Power iteration with two-sided bounds for atoms coupled to cavities on a wheel with five spokes

The bonds ⟨ij⟩ are 1–2, 1–5, 1–6, 2–3, 2–6, 3–4, 3–6, 4–5, 4–6, 5–6. N bosonic excitations hop by −Σ t(bᵢ†bⱼ + bⱼ†bᵢ). On sites 1, 2, 3, 4 and 5 a two-level atom holds at most one, at energy δ, and elsewhere a cavity holds any number, at energy 0. Enclose the lowest eigenvalue E₀ for
  (a) N = 3; t = 3 on 1–2, 1–5, 2–3, 3–4, 4–5 and 2 elsewhere; δ = −2
  (b) N = 3; t = 1; δ = −2
  (c) N = 3; t = 2; δ = 1

Bounds are rounded outwards (lower ones down, upper ones up). Percentages come from the rounded numbers as printed.

(a) Use the symmetric wavefunction ψ of the N positions, labelled by the sites' occupations. A hop from a site with n bosons then carries a factor n. No off-diagonal element is positive, so by Perron–Frobenius some ground state is nonnegative and has every symmetry. Up to the site permutations (1 2 3 4 5) and (1 2)(3 5), the amplitudes (with their weights) are ψ₁ on 111000 (30), ψ₂ on 110100 (30), ψ₃ on 110001 (30), ψ₄ on 101001 (30), ψ₅ on 100002 (15), ψ₆ on 000003 (1). The weight w counts the configurations that share an amplitude, times N!/Π nᵢ!. H is symmetric for the squared norm Σ wψ², and ⟨H⟩ = Σ wψ(Hψ)/Σ wψ². On the amplitudes, H acts as
  (Hψ)₁ = −6ψ₁ − 6ψ₂ − 4ψ₃ − 2ψ₄
  (Hψ)₂ = −6ψ₁ − 12ψ₂ − 2ψ₃ − 4ψ₄
  (Hψ)₃ = −4ψ₁ − 2ψ₂ − 4ψ₃ − 6ψ₄ − 4ψ₅
  (Hψ)₄ = −2ψ₁ − 4ψ₂ − 6ψ₃ − 10ψ₄ − 4ψ₅
  (Hψ)₅ = −8ψ₃ − 8ψ₄ − 8ψ₅ − 2ψ₆
  (Hψ)₆ = −30ψ₅

For any positive ψ, E₀ lies between the least and the greatest ratio Hψ/ψ (Collatz–Wielandt), taken entry by entry. A well-chosen constant minus H amplifies the ground state, at least for the first few steps. Apply −5 − H repeatedly, removing common factors. Each row gives valid bounds, rounded outwards, with the first entry that sets each, and the best are kept:
ψ | Hψ | least ratio | greatest ratio
(1, 1, 1, 1, 1, 1) | (−18, −24, −20, −26, −26, −30) | −30.0000 (ψ₆) | −18.0000 (ψ₁)
(13, 19, 15, 21, 21, 25) | (−294, −420, −360, −486, −506, −630) | −25.2000 (ψ₆) | −22.1052 (ψ₂)
(229, 325, 285, 381, 401, 505) | (−5226, −7368, −6596, −8882, −9546, −12030) | −23.8218 (ψ₆) | −22.6707 (ψ₂)
The last ψ has ⟨H⟩ = −329152020/14200600 ≤ −23.1787.

Hence −23.8218 ≤ E₀ ≤ −23.1787, a gap of 3.7% of the trial energy's depth below the best unsymmetrized configuration (at −6). Numerically (uncertified) E₀ ≈ −23.1955, so the lower bound has 97% of the slack.

(b) Now
  (Hψ)₁ = −6ψ₁ − 2ψ₂ − 2ψ₃ − ψ₄
  (Hψ)₂ = −2ψ₁ − 8ψ₂ − ψ₃ − 2ψ₄
  (Hψ)₃ = −2ψ₁ − ψ₂ − 4ψ₃ − 2ψ₄ − 2ψ₅
  (Hψ)₄ = −ψ₁ − 2ψ₂ − 2ψ₃ − 6ψ₄ − 2ψ₅
  (Hψ)₅ = −4ψ₃ − 4ψ₄ − 4ψ₅ − ψ₆
  (Hψ)₆ = −15ψ₅

Apply −5 − H repeatedly:
ψ | Hψ | least ratio | greatest ratio
(1, 1, 1, 1, 1, 1) | (−11, −13, −11, −13, −13, −15) | −15.0000 (ψ₆) | −11.0000 (ψ₁)
(3, 4, 3, 4, 4, 5) | (−36, −49, −38, −49, −49, −60) | −12.6667 (ψ₃) | −12.0000 (ψ₁)
(21, 29, 23, 29, 29, 35) | (−259, −355, −279, −357, −359, −435) | −12.4286 (ψ₆) | −12.1304 (ψ₃)
(77, 105, 82, 106, 107, 130) | (−942, −1288, −1013, −1301, −1310, −1605) | −12.3537 (ψ₃) | −12.2337 (ψ₁)
(557, 763, 603, 771, 775, 955) | (−6845, −9363, −7381, −9465, −9551, −11625) | −12.3239 (ψ₅) | −12.1727 (ψ₆)
The last ψ has ⟨H⟩ = −803279010/65435440 ≤ −12.2759.

Hence −12.3239 ≤ E₀ ≤ −12.2759, a gap of 0.76% of the trial energy's depth below the best unsymmetrized configuration (at −6). Numerically E₀ ≈ −12.2760, so the lower bound has over 99% of the slack.

(c) Now
  (Hψ)₁ = 3ψ₁ − 4ψ₂ − 4ψ₃ − 2ψ₄
  (Hψ)₂ = −4ψ₁ − ψ₂ − 2ψ₃ − 4ψ₄
  (Hψ)₃ = −4ψ₁ − 2ψ₂ + 2ψ₃ − 4ψ₄ − 4ψ₅
  (Hψ)₄ = −2ψ₁ − 4ψ₂ − 4ψ₃ − 2ψ₄ − 4ψ₅
  (Hψ)₅ = −8ψ₃ − 8ψ₄ − 3ψ₅ − 2ψ₆
  (Hψ)₆ = −30ψ₅

Apply −1 − H repeatedly:
ψ | Hψ | least ratio | greatest ratio
(1, 1, 1, 1, 1, 1) | (−7, −11, −12, −16, −21, −30) | −30.0000 (ψ₆) | −7.0000 (ψ₁)
(6, 10, 11, 15, 20, 29) | (−96, −116, −162, −206, −326, −600) | −20.6897 (ψ₆) | −11.6000 (ψ₂)
(90, 106, 151, 191, 306, 571) | (−1140, −1532, −2258, −2814, −4796, −9180) | −16.0771 (ψ₆) | −12.6666 (ψ₁)
The last ψ has ⟨H⟩ = −61558140/4089121 ≤ −15.0541.

Hence −16.0771 ≤ E₀ ≤ −15.0541, a gap of 6.8% of the trial energy's depth below the best unsymmetrized configuration (at 0). Numerically E₀ ≈ −15.1136, so the lower bound has 94% of the slack.